Relaxation rate of a birth–death process with pairwise autocatalysis

A count n = 0, 1, 2, … rises by one at rate b(n) = 16 + 4n + 0.25n(n − 1) (inflow + division + pairwise autocatalysis) and falls by one at rate d(n) = n(n + 2) + 2 min(n, 2) (recombination with an excess partner + service). Bound the generator's gap Δ, with no cut-off on n.

Bounds are rounded outwards (lower ones down, upper ones up), and the constant B in Hardy's inequality is rounded up. Percentages come from the printed bounds.

For any observable f, the differences f(n+1) − f(n) decay under a tridiagonal matrix whose row n is −d(n), a(n) = b(n) + d(n+1), −b(n+1). Constants drop out, so its lowest level is Δ. A positive trial vector with successive ratios v(n) gives Chen's Barta-type bound Δ ≥ inf κ(n), κ = a(n) − d(n)/v(n−1) − b(n+1)v(n).
With v = 1, κ = 1.5n − 1 for n ≥ 2, and runs 1, 2.5, 2, 3.5, 5, 6.5, …. Its least value is at n = 0, so Δ ≥ 1.

From π(n+1)/π(n) = b(n)/d(n+1), the equilibrium π runs 0.023, 0.072, 0.120, 0.155, 0.163, 0.147, 0.116, 0.082, 0.053, 0.032, 0.018, 0.0097, 0.0049, 0.0024, …, with median 4. Hardy's inequality gives Δ ≥ 1/(4B), where B is the largest product of a tail's probability and the resistance Σ1/(πb) between it and the median. From the unrounded π, the largest on each side are 0.215 × 0.558 for n ≤ 2 and 0.320 × 0.341 for n ≥ 6. So Δ ≥ 1/(4 × 0.12) ≥ 2.08.

To force κ ≥ x, take p(n) = b(n+1)v(n) from the pivots p(n) = a(n) − x − b(n)d(n)/p(n−1):
n | b | d | a | p at x = 5.5, rounded down | at 5.7, up
0 | 16 | 0 | 21 | 15.5 | 15.3
1 | 20 | 5 | 32 | 20 | 19.8
2 | 24.5 | 12 | 43.5 | 23.3 | 23
3 | 29.5 | 19 | 57.5 | 27.9 | 27.5
4 | 35 | 28 | 74 | 33.3 | 32.7
5 | 41 | 39 | 93 | 39.4 | 38.5
6 | 47.5 | 52 | 114.5 | 46.3 | 44.7
7 | 54.5 | 67 | 138.5 | 54.1 | 51.2
8 | 62 | 84 | 165 | 63.2 | 57.6
9 | 70 | 103 | 194 | 74.4 | 63.2
10 | 78.5 | 124 | 225.5 | 89.1 | 65.8
11 | 87.5 | 147 | 259.5 | – | 58.4
12 | 97 | 172 | 296 | – | 4.62
13 | 107 | 199 | 335 | – | −4279
As p(10) ≥ b(11), continue with v = 1. Then κ(11 + j) − 5.5 ≥ 1.5j + 10 ≥ 0, so Δ ≥ 5.5. The pivot −4279 shows that a finite block has a level at or below 5.7, so Δ ≤ 5.7.

The same two tests, with x optimized:
pivots kept | tail v | Δ ≥ | Δ ≤ | width over the best upper bound | seconds
3 | 1 | 2.07 | 11.9 | 175% | 0.03
6 | 1 | 4.21 | 7.45 | 58% | 0.04
9 | 1 | 5.35 | 6.07 | 13% | 0.04
12 | 1 | 5.581 | 5.688 | 1.9% | 0.04
15 | 1 | 5.6066 | 5.6180 | 0.20% | 0.04
18 | 1 | 5.60871 | 5.60962 | 0.016% | 0.04
21 | 1 | 5.60884 | 5.60891 | 0.0012% | 0.04

So 5.60884 ≤ Δ ≤ 5.60891, a width of 0.0012% of the upper bound. Hardy reaches 37% of that bound, and v = 1 reaches 18%. The test function n has ⟨b⟩/Var n ≈ 39.8/6.21, about 1.14 times that bound (uncertified).